Density-matrix bounds for ClSiN as the Si–N bond stretches, (6e, 6o)

The model geometry is linear, with these bond lengths in Å: Si–N 1.57; Si–Cl 2.03. From there Si–N is set to r = 1.3, 1.57, 1.9, 2.3, 2.7, 3.1 and 3.9 Å, the pieces moving rigidly. At each point H is the Coulomb Hamiltonian of 6 electrons in the 6 natural orbitals of a ¹A₁ CASSCF/cc-pVDZ solution, with 16 inner orbitals (10 a₁, 3 b₁, 3 b₂) kept full. This finite model is defined by its integrals in double precision, and its lower bounds say nothing about the continuum.

Orbitals at 1.57 Å (C2v labels; main atomic weights):
1 (a₁): σ(Si–N); N 2p 59%, Si 3s 29%
2 (b₁), 3 (b₂): π(Si–N); N 2p 64%, Si 3p 34%
4 (b₁), 5 (b₂): π*(Si–N); Si 3p 58%, N 2p 36%
6 (a₁): σ*(Si–N, Si–Cl); Si 3s 45%, N 2p 37%

E(r) is H's lowest singlet eigenvalue, in millihartree (mEh) from −802.759 hartree. The correlation energy will mean its depth below the restricted Hartree–Fock solution of H that is reached from Φ, the closed-shell determinant of these orbitals with most weight in that state. How do the lower bounds hold up along this path, and do MP2 or coupled cluster fall below them?

Energy bounds are rounded outwards (lower ones down, upper ones up), and MP2, CCSD and CCSD(T) energies towards E. The bounds' gaps, and the percentages that follow, come from the printed numbers.

⟨H⟩ is linear in the one- and two-electron density matrices (the moments), so its minimum under conditions that every state obeys is a lower bound, here certified in interval arithmetic. The minimizing moments are called the optimum. With annihilators a, occupations n = a†a and their total N, ⟨B†B⟩ ≥ 0 for any linear combination B of monomials aa (D), a†a† (Q) or a†a (G). For aaa (T1) or a†aa (T2), the three-electron terms cancel in ⟨B†B + BB†⟩ ≥ 0. The moments are spin-invariant, and obey the sum rules ⟨X(N − 6)⟩ = ⟨XS_z⟩ = 0 for X = 1 or a†a.

Full CI gives the trial state Ψ (¹A₁), which is numerically exact, so the gaps below are the lower bounds' own slack.
r | natural occupations | weight of Φ | correlation energy | E ≤
1.3 Å | 1.94 1.94 1.94 0.06 0.05 0.05 | 0.92 | 119 | −19.375
1.57 Å | 1.91 1.91 1.91 0.09 0.09 0.09 | 0.88 | 151 | −150.993
1.9 Å | 1.87 1.83 1.83 0.17 0.17 0.14 | 0.79 | 184 | −111.68
2.3 Å | 1.74 1.63 1.63 0.36 0.36 0.28 | 0.59 | 191 | −32.98
2.7 Å | 1.47 1.31 1.31 0.68 0.68 0.56 | 0.30 | 206 | 9.22
3.1 Å | 1.23 1.12 1.12 0.88 0.88 0.77 | 0.14 | 230 | 21.192
3.9 Å | 1.06 1.02 1.02 0.98 0.98 0.94 | 0.07 | 262 | 24.917

Lower bounds, with each gap as a share of the correlation energy:
r | DQ | DQG | DQG+T1 | DQG+T1+T2
1.3 Å | −645 (526%) | −24.82 (4.6%) | −22.92 (3.0%) | −20.258 (0.74%)
1.57 Å | −932 (517%) | −160.65 (6.4%) | −157.16 (4.1%) | −152.769 (1.2%)
1.9 Å | −1101 (538%) | −127.70 (8.7%) | −121.82 (5.5%) | −115.24 (1.9%)
2.3 Å | −1308 (668%) | −54.3 (11%) | −44.84 (6.2%) | −38.70 (3.0%)
2.7 Å | −1497 (731%) | −8.81 (8.8%) | 2.30 (3.4%) | 5.73 (1.7%)
3.1 Å | −1638 (721%) | 13.80 (3.2%) | 19.928 (0.55%) | 20.568 (0.27%)
3.9 Å | −1836 (710%) | 24.256 (0.25%) | 24.908 (0.0034%) | 24.911 (0.0023%)
mean seconds | 0.03 | 0.07 | 0.1 | 0.4

Next is the DQG optimum, uncertified. An eigenvalue is the least value of a condition's mean square over B with coefficients of norm 1 (– if above −10⁻⁵).
r | DQG gap | largest difference from Ψ's occupations | T1 eigenvalue | T2 eigenvalue | gap closed by T1
1.3 Å | 5.445 | 0.0066 | −0.0074 | −0.011 | 35%
1.57 Å | 9.657 | 0.012 | −0.014 | −0.022 | 36%
1.9 Å | 16.02 | 0.021 | −0.020 | −0.030 | 37%
2.3 Å | 21.32 | 0.034 | −0.043 | −0.070 | 44%
2.7 Å | 18.03 | 0.14 | −0.097 | −0.13 | 62%
3.1 Å | 7.392 | 0.17 | −0.10 | −0.17 | 83%
3.9 Å | 0.661 | 0.040 | −0.10 | −0.16 | 99%

At 1.57 Å, Ψ has the leading weights |222000⟩ 0.876, |112101⟩ 0.021, |121011⟩ 0.021 (digits are occupations of that point's natural orbitals, in order). The DQG optimum violates T2, for example on orbitals 1 [σ(Si–N)], 2, 3 [π(Si–N)], 5 [π*(Si–N)] and 6 [σ*(Si–N, Si–Cl)]. Take B₁ = a†₆↓a₅↑a₂↑, B₂ = a†₂↓a₃↑a₁↑ and B₃ = a†₁↓a₃↑a₂↑, with {B₁†, B₂} = 0 (braces are anticommutators).
rounded mean of | Ψ | DQG
{B₁†, B₁} = n₂↑n₅↑(1−n₆↓) + (1−n₂↑)(1−n₅↑)n₆↓ = n₆↓ + n₂↑n₅↑ − n₂↑n₆↓ − n₅↑n₆↓ | 0.037 | 0.041
{B₂†, B₂} = n₁↑(1−n₂↓)n₃↑ + (1−n₁↑)n₂↓(1−n₃↑) | 0.025 | 0.029
{B₃†, B₃} = (1−n₁↓)n₂↑n₃↑ + n₁↓(1−n₂↑)(1−n₃↑) | 0.022 | 0.009
{B₁†, B₃} = [n₂↑ + (1−n₂↑)]a†₁↓a†₅↑a₆↓a₃↑ = a†₁↓a†₅↑a₆↓a₃↑ | 0.016 | 0.021
{B₂†, B₃} = −[n₃↑ + (1−n₃↑)]a†₁↑a†₁↓a₂↓a₂↑ = −a†₁↑a†₁↓a₂↓a₂↑ | −0.010 | −0.017
For B = B₁ − B₂ − 2B₃, the last column gives ⟨B†B + BB†⟩ = 0.041 + 0.029 + 4×0.009 − 4×0.021 − 4×0.017 = −0.046, against 0.046 in Ψ. Alone, this 3×3 block gives E ≥ −160.39, closing 2.7% of the gap.

That optimum also violates T1, for example on orbitals 1 [σ(Si–N)], 2 [π(Si–N)] and 4 [π*(Si–N)]. Take B₁ = a₄↑a₁↓a₁↑ and B₂ = a₄↑a₂↓a₂↑.
rounded mean of | Ψ | DQG
{B₁†, B₁} = n₁↑n₁↓n₄↑ + (1−n₁↑)(1−n₁↓)(1−n₄↑) = 1 − n₁↑ − n₁↓ − n₄↑ + n₁↑n₁↓ + n₁↑n₄↑ + n₁↓n₄↑ | 0.044 | 0.041
{B₂†, B₂} = n₂↑n₂↓n₄↑ + (1−n₂↑)(1−n₂↓)(1−n₄↑) | 0.003 | −0.001
{B₁†, B₂} = [n₄↑ + (1−n₄↑)]a†₁↑a†₁↓a₂↓a₂↑ = a†₁↑a†₁↓a₂↓a₂↑ | 0.010 | 0.017
The last column's −0.001 for B₂ is already impossible, and the cross term makes it worse. For B = B₁ − 2B₂, ⟨B†B + BB†⟩ = 0.041 − 4×0.001 − 4×0.017 = −0.031, against 0.016 in Ψ. Alone, this 2×2 block gives E ≥ −160.41, closing 2.5% of the gap.

At 2.3 Å, where the DQG gap is largest in mEh, Ψ has the leading weights |222000⟩ 0.593, |202200⟩ 0.061, |220020⟩ 0.061. The DQG optimum violates T2, for example on orbitals 1 [σ(Si–N)] and 2, 3 [π(Si–N)]. For B = a†₁↓a₃↑a₂↑, {B†, B} = (1−n₁↓)n₂↑n₃↑ + n₁↓(1−n₂↑)(1−n₃↑) = n₁↓ − n₁↓n₂↑ − n₁↓n₃↑ + n₂↑n₃↑ has the mean 0.036 in Ψ, but −0.040 in that optimum. Alone, this inequality gives E ≥ −53.8, closing 2.3% of the gap.

That optimum also violates T1, for example on orbitals 1 [σ(Si–N)], 2 [π(Si–N)] and 4 [π*(Si–N)]. Take B₁ = a₄↑a₁↓a₁↑ and B₂ = a₄↑a₂↓a₂↑.
rounded mean of | Ψ | DQG
{B₁†, B₁} = n₁↑n₁↓n₄↑ + (1−n₁↑)(1−n₁↓)(1−n₄↑) = 1 − n₁↑ − n₁↓ − n₄↑ + n₁↑n₁↓ + n₁↑n₄↑ + n₁↓n₄↑ | 0.132 | 0.090
{B₂†, B₂} = n₂↑n₂↓n₄↑ + (1−n₂↑)(1−n₂↓)(1−n₄↑) | 0.011 | −0.005
{B₁†, B₂} = [n₄↑ + (1−n₄↑)]a†₁↑a†₁↓a₂↓a₂↑ = a†₁↑a†₁↓a₂↓a₂↑ | 0.027 | 0.041
The last column's −0.005 for B₂ is already impossible, and the cross term makes it worse. For B = B₁ − 2B₂, ⟨B†B + BB†⟩ = 0.090 − 4×0.005 − 4×0.041 = −0.094, against 0.068 in Ψ. Alone, this 2×2 block gives E ≥ −54.0, closing 1.4% of the gap.

At 3.9 Å, Ψ has the leading weights |211110⟩ 0.091, |112101⟩ 0.086, |121011⟩ 0.086. The DQG optimum violates T1, for example on orbitals 1 [σ(Si–N)], 2, 3 [π(Si–N)] and 4, 5 [π*(Si–N)]. Take B₁ = a₅↑a₄↑a₁↑ and B₂ = a₃↑a₂↑a₁↑.
rounded mean of | Ψ | DQG
{B₁†, B₁} = n₁↑n₄↑n₅↑ + (1−n₁↑)(1−n₄↑)(1−n₅↑) = 1 − n₁↑ − n₄↑ − n₅↑ + n₁↑n₄↑ + n₁↑n₅↑ + n₄↑n₅↑ | 0.165 | 0.269
{B₂†, B₂} = n₁↑n₂↑n₃↑ + (1−n₁↑)(1−n₂↑)(1−n₃↑) | 0.169 | −0.002
{B₁†, B₂} = [n₁↑ + (1−n₁↑)]a†₄↑a†₅↑a₃↑a₂↑ = a†₄↑a†₅↑a₃↑a₂↑ | 0.111 | 0.158
The last column's −0.002 for B₂ is already impossible, and the cross term makes it worse. For B = B₁ − 2B₂, ⟨B†B + BB†⟩ = 0.269 − 4×0.002 − 4×0.158 = −0.371, against 0.397 in Ψ. Alone, this 2×2 block, the better of two tried, gives E ≥ 24.268, closing 1.8% of the gap.

MP2, CCSD (iterated from the CISD amplitudes) and CCSD(T) are floating-point values for the same H, on the restricted Hartree–Fock solution that Φ relaxes to. A value below a lower bound is marked with the first rung that shows it. Unmarked values lie above E.
r | HOMO–LUMO gap (hartree) | MP2 | CCSD | CCSD(T)
1.3 Å | 0.69 | −18.51 | −17.40 | −17.78
1.57 Å | 0.56 | −159.7 < DQG+T1 | −147.2 | −147.7
1.9 Å | 0.46 | −102.0 | −103.6 | −108.4
2.3 Å | 0.33 | 45.5 | −6.5 | −28.6
2.7 Å | 0.25 | 127.9 | 46.6 | 41.4
3.1 Å | 0.20 | 154.0 | 56.3 | 55.0
3.9 Å | 0.14 | 145.1 | 55.1 | 55.0
MP2 is below this H's exact energy at 1.57 Å, by at least −152.769 − (−159.7) = 6.931 mEh (4.6% of the correlation energy).

One point's lower bound and another's upper bound enclose E(3.9 Å) − E(1.57 Å), which the trial energies put at 175.91.
conditions | at least | at most | width over that
DQG | 24.256 − (−150.993) = 175.249 | 24.917 − (−160.65) = 185.567 | 5.9%
DQG+T1 | 24.908 − (−150.993) = 175.901 | 24.917 − (−157.16) = 182.077 | 3.5%
DQG+T1+T2 | 24.911 − (−150.993) = 175.904 | 24.917 − (−152.769) = 177.686 | 1.0%
DQG proves that 1.57 Å is the lowest of these points in this orbital space, whereas DQ cannot rule out 1.3 Å, 1.9 Å, 2.3 Å, 2.7 Å, 3.1 Å or 3.9 Å.